Anticommutation bounds for the Kitaev model in a field on a 16-site fragment of the honeycomb lattice

With Pauli matrices X, Y, Z on 16 sites, H is the sum of
−2XᵢXⱼ on i–j = 1–3, 2–6, 4–5, 7–8, 9–10, 12–13, 14–15
−2YᵢYⱼ on i–j = 3–7, 4–8, 6–9, 10–14, 11–15
−ZᵢZⱼ on i–j = 2–3, 7–10, 8–11, 9–13, 14–16
−2Zᵢ on every site
Bound its lowest eigenvalue E₀.

Bounds, including those on the stars' eigenvalues, are rounded outwards (lower ones down, upper ones up). Percentages come from the printed bounds.

The 33 terms alone give E₀ ≥ −28×2 − 5×1 = −61. If strings P anticommute in pairs, (Σ cP)² = Σ c². Split H into such groups, and add up their minima:
  −2X₁X₃ − 2Y₃Y₇ − 2Z₃ ≥ −√12
  −2X₂X₆ − 2Y₆Y₉ − 2Z₆ ≥ −√12
  −2X₄X₅ − 2Y₄Y₈ − 2Z₄ ≥ −√12
  −2X₇X₈ − 2Z₇ ≥ −√8
  −2X₉X₁₀ − 2Y₁₀Y₁₄ − 2Z₁₀ ≥ −√12
  −2X₁₂X₁₃ − 2Z₁₂ ≥ −√8
  −2X₁₄X₁₅ − 2Y₁₁Y₁₅ − 2Z₁₅ ≥ −√12
  the 14 terms left, one by one, ≥ −23
So E₀ ≥ −5×√12 − 2×√8 − 5×1 − 9×2 ≥ −45.978.

Halving some terms between two groups does better:
  −X₁X₃ − Y₃Y₇ − 2Z₃ ≥ −√6
  −X₁X₃ − 2Z₁ ≥ −√5
  −X₂X₆ − Y₆Y₉ − 2Z₆ ≥ −√6
  −X₂X₆ − 2Z₂ ≥ −√5
  −X₄X₅ − Y₄Y₈ − 2Z₄ ≥ −√6
  −X₄X₅ − 2Z₅ ≥ −√5
  −X₇X₈ − Y₃Y₇ − 2Z₇ ≥ −√6
  −X₇X₈ − Y₄Y₈ − 2Z₈ ≥ −√6
  −X₉X₁₀ − Y₆Y₉ − 2Z₉ ≥ −√6
  −X₉X₁₀ − Y₁₀Y₁₄ − 2Z₁₀ ≥ −√6
  −X₁₂X₁₃ − 2Z₁₂ ≥ −√5
  −X₁₂X₁₃ − 2Z₁₃ ≥ −√5
  −X₁₄X₁₅ − Y₁₀Y₁₄ − 2Z₁₄ ≥ −√6
  −X₁₄X₁₅ − Y₁₁Y₁₅ − 2Z₁₅ ≥ −√6
  −Y₁₁Y₁₅ − 2Z₁₁ ≥ −√5
  the 6 terms left, one by one, ≥ −7
So E₀ ≥ −9×√6 − 6×√5 − 5×1 − 2 ≥ −42.462.

Or split H into stars, each with the field on a site and half of each of its bonds. Their lowest eigenvalues are at least −2.237 for {1,5,12}, −2.693 for {2,11,13}, −2.873 for {3,7,8,9,10,14}, −2.45 for {4,6,15} and −2.5 for {16}, so E₀ ≥ −41.878.

From above, take a stabilizer state with Z₁ = Z₂ = Z₃ = Z₄ = Z₅ = Z₆ = Z₇ = Z₈ = Z₉ = Z₁₀ = Z₁₁ = Z₁₂ = Z₁₃ = Z₁₄ = Z₁₅ = Z₁₆ = +1. Then Z₂Z₃ = Z₂·Z₃ = +1, Z₇Z₁₀ = Z₇·Z₁₀ = +1, Z₈Z₁₁ = Z₈·Z₁₁ = +1, Z₉Z₁₃ = Z₉·Z₁₃ = +1 and Z₁₄Z₁₆ = Z₁₄·Z₁₆ = +1. The other 12 terms average 0, as each anticommutes with one of these (X₁X₃ with Z₁, X₂X₆ with Z₂, X₄X₅ with Z₄, X₇X₈ with Z₇, X₉X₁₀ with Z₉, X₁₂X₁₃ with Z₁₂, X₁₄X₁₅ with Z₁₄, Y₃Y₇ with Z₃, …). So E₀ ≤ −16×2 − 5×1 = −37.

A Lanczos vector on 65,536 states certifies E₀ ≤ −41.31646. Relative to that upper bound, the groups are 2.8% off, the stars 1.4% and the stabilizer state 10%. A moment bound minimizes ⟨H⟩ requiring only ⟨O†O⟩ ≥ 0, for O in the span of 1 and:
  the 48 single Paulis (210 moments after symmetry): E₀ ≥ −42.521, 2.9% off
  the 33 terms, knowing only which anticommute (Lovász): E₀ ≥ −41.721, 0.98% off
  the terms, with their true products (498 moments, 0.1 s): E₀ ≥ −41.458, 0.34% off
  + all strings on a site or bond (2156 moments, 3 s): E₀ ≥ −41.3199, 0.0083% off
  + products of touching terms (2762 moments, 6 s): E₀ ≥ −41.3174, 0.0023% off

Uncertified means of each type of term:
term | Lovász | last relaxation | a ground state
XX | 0.380 | 0.348 | 0.348
YY | 0.353 | 0.321 | 0.321
ZZ | 0.882 | 0.843 | 0.842
Z | 0.889 | 0.907 | 0.907